Casimir bounds for Cu₉Ni₆ as an open chain of 15

Sites 1, 4, 6…10, 12, 15 are Cu²⁺ (s = 1/2); sites 2, 3, 5, 11, 13, 14 are Ni²⁺ (s = 1). H = Σ J Sᵢ·Sⱼ over 14 bonds (model values, cm⁻¹):
J = 60 on 1–2, 3–4, 4–5, 5–6, 10–11, 11–12, 12–13, 14–15
J = 20 on 7–8, 8–9
J = −20 on 6–7, 9–10
J = −4 on 2–3, 13–14
Bound E₀, the lowest of its 373,248 energies, by splitting H into solvable pieces.

Bounds are rounded outwards (lower ones down, upper ones up). Gaps, the slack and its shares come from the printed numbers.

If H is a sum of pieces, E₀ is at least the sum of their lowest eigenvalues. S(A) sums the spins on the sites A, so S(A)² = Σ s(s+1) + 2Σ Sᵢ·Sⱼ. Two such spins of sizes a and b, coupled to c (written a ⊗ b → c), have S(A)·S(B) = [c(c+1) − a(a+1) − b(b+1)]/2. Images are under (1 15)(2 14)(3 13)(4 12)(5 11)(6 10)(7 9).

Minimizing each bond, E₀ ≥ −8×60×(1/2)×(1 + 1) − 2×4×1×1 − 2×20×(1/2)×(1/2) − 2×20×(1/2)×(1/2 + 1) = −528. That would need S₄·S(3,5) = −2×1 = −2, below its minimum −1.5.

A star is a site with some of its neighbours. A linear program shares the couplings among stars:
  60 S₄·S(3,5) ≥ −60×(1/2)×(2 + 1) = −90; likewise S₁₂·S(11,13)
  20 S₈·S(7,9) ≥ −20×(1/2)×(1 + 1) = −20
  60 S₁·S₂ ≥ −60×(1/2)×(1 + 1) = −60; likewise S₁₄·S₁₅
  −4 S₂·S₃ ≥ −4×1×1 = −4; likewise S₁₃·S₁₄
  60 S₅·S₆ ≥ −60×(1/2)×(1 + 1) = −60; likewise S₁₀·S₁₁
  −20 S₆·S₇ ≥ −20×(1/2)×(1/2) = −5; likewise S₉·S₁₀
So E₀ ≥ −2×90 − 20 − 2×60 − 2×4 − 2×60 − 2×5 = −458.

Any state's mean energy bounds E₀ from above. A collinear state with 2, 3, 5, 8, 11, 13, 14 down satisfies every bond and gives −8×30 − 4×5 − 2×4 = −268. In a coupled state Sᵢ acts as gᵢS(A) (projection theorem), with g = 1 at first. Joining A to B adds the energy K times the product S(A)·S(B), where K = Σ J gᵢgⱼ over the bonds between them:
  Align S(7,9) to 1: g = 1/2.
  S₁₀ with S₁₁, 1/2 ⊗ 1 → 1/2: product (0.75 − 0.75 − 2)/2 = −1, K = 60, energy −60; g scales by (0.75 − 1)/0.75 = −1/3 and 4/3.
  S₅ with S₆, 1 ⊗ 1/2 → 1/2: product (0.75 − 2 − 0.75)/2 = −1, K = 60, energy −60; g scales by (2 − 1)/0.75 = 4/3 and −1/3.
  S(10,11) with S₁₃, 1/2 ⊗ 1 → 3/2: product (3.75 − 0.75 − 2)/2 = 0.5, K = 0, energy 0; g scales by (0.75 + 0.5)/3.75 = 1/3 and 2/3.
  S(10,11,13) with S₁₂, 3/2 ⊗ 1/2 → 1: product (2 − 3.75 − 0.75)/2 = −1.25, K = 60×(4/9) + 60×(2/3) = 200/3, energy −250/3; g scales by (3.75 − 1.25)/2 = 5/4 and −1/4.
  S₃ with S(5,6), 1 ⊗ 1/2 → 3/2: product (3.75 − 2 − 0.75)/2 = 0.5, K = 0, energy 0; g scales by (2 + 0.5)/3.75 = 2/3 and 1/3.
  S(7,9) with S₈, 1 ⊗ 1/2 → 1/2: product (0.75 − 2 − 0.75)/2 = −1, K = 2×20×(1/2) = 20, energy −20; g scales by (2 − 1)/0.75 = 4/3 and −1/3.
  S₁₄ with S₁₅, 1 ⊗ 1/2 → 1/2: product (0.75 − 2 − 0.75)/2 = −1, K = 60, energy −60; g scales by (2 − 1)/0.75 = 4/3 and −1/3.
  S₁ with S₂, 1/2 ⊗ 1 → 1/2: product (0.75 − 0.75 − 2)/2 = −1, K = 60, energy −60; g scales by (0.75 − 1)/0.75 = −1/3 and 4/3.
  S(10,11,12,13) with S(14,15), 1 ⊗ 1/2 → 3/2: product (3.75 − 2 − 0.75)/2 = 0.5, K = −4×(5/6)×(4/3) = −40/9, energy −20/9; g scales by (2 + 0.5)/3.75 = 2/3 and 1/3.
  S(3,5,6) with S₄, 3/2 ⊗ 1/2 → 1: product (2 − 3.75 − 0.75)/2 = −1.25, K = 60×(2/3) + 60×(4/9) = 200/3, energy −250/3; g scales by (3.75 − 1.25)/2 = 5/4 and −1/4.
  S(1,2) with S(3,4,5,6), 1/2 ⊗ 1 → 3/2: product (3.75 − 0.75 − 2)/2 = 0.5, K = −4×(5/6)×(4/3) = −40/9, energy −20/9; g scales by (0.75 + 0.5)/3.75 = 1/3 and 2/3.
  S(1…6) with S(10…15), 3/2 ⊗ 3/2 → 3: product (12 − 3.75 − 3.75)/2 = 2.25, K = 0, energy 0; g scales by 1/2 and 1/2.
  S(1…6,10…15) with S(7,8,9), 3 ⊗ 1/2 → 5/2: product (8.75 − 12 − 0.75)/2 = −2, K = −2×20×(−5/108)×(2/3) = 100/81, energy −200/81.
So E₀ ≤ −4×60 − 2×250/3 − 20 − 2×20/9 − 200/81 = −35120/81, with S = 5/2.

method | certified E₀ | relative gap to −440.89
14 bonds | ≥ −528.00 | 20%
+ 13 stars | ≥ −458.00 | 3.9%
+ mixtures of S(A)², S(B)², S(A)·S(B) on pairs, ≤ 6 connected sites, stars or bicliques (<0.1 s) | ≥ −458.00 | 3.9%
SDP, ⟨O†O⟩ ≥ 0 for O linear in the spins (56 moments, <0.1 s) | ≥ −663.88 | 51%
SDP, O quadratic (2417 moments, 5 s) | ≥ −441.52 | 0.14%
collinear | ≤ −268.00 | 39%
coupled | ≤ −433.58 | 1.7%
matrix-product state (28 multiplets kept, S = 5/2, 0.9 s) | ≤ −440.89 | 0

Uncertified ⟨Sᵢ·Sⱼ⟩, averaged over images, in the matrix-product state (coupled state in brackets): −0.999 (−1.000) on 1–2, 0.616 (0.556) on 2–3, −0.755 (−0.833) on 3–4, −0.696 (−0.556) on 4–5, −0.972 (−1.000) on 5–6, 0.140 (0.062) on 6–7, −0.491 (−0.500) on 7–8. The last split's slack, −440.89 + 458 = 17.11, divides among its pieces by how far their means in that state (from unrounded correlations) exceed their minima:
piece | mean | minimum | share with images
60 S₄·S(3,5) | −87.1 | −90 | 34%
−20 S₆·S₇ | −2.8 | −5 | 26%
60 S₅·S₆ | −58.32 | −60 | 20%
−4 S₂·S₃ | −2.46 | −4 | 18%
20 S₈·S(7,9) | −19.64 | −20 | 2%
60 S₁·S₂ | −59.928 | −60 | 1%
Rounding makes the shares total 101%.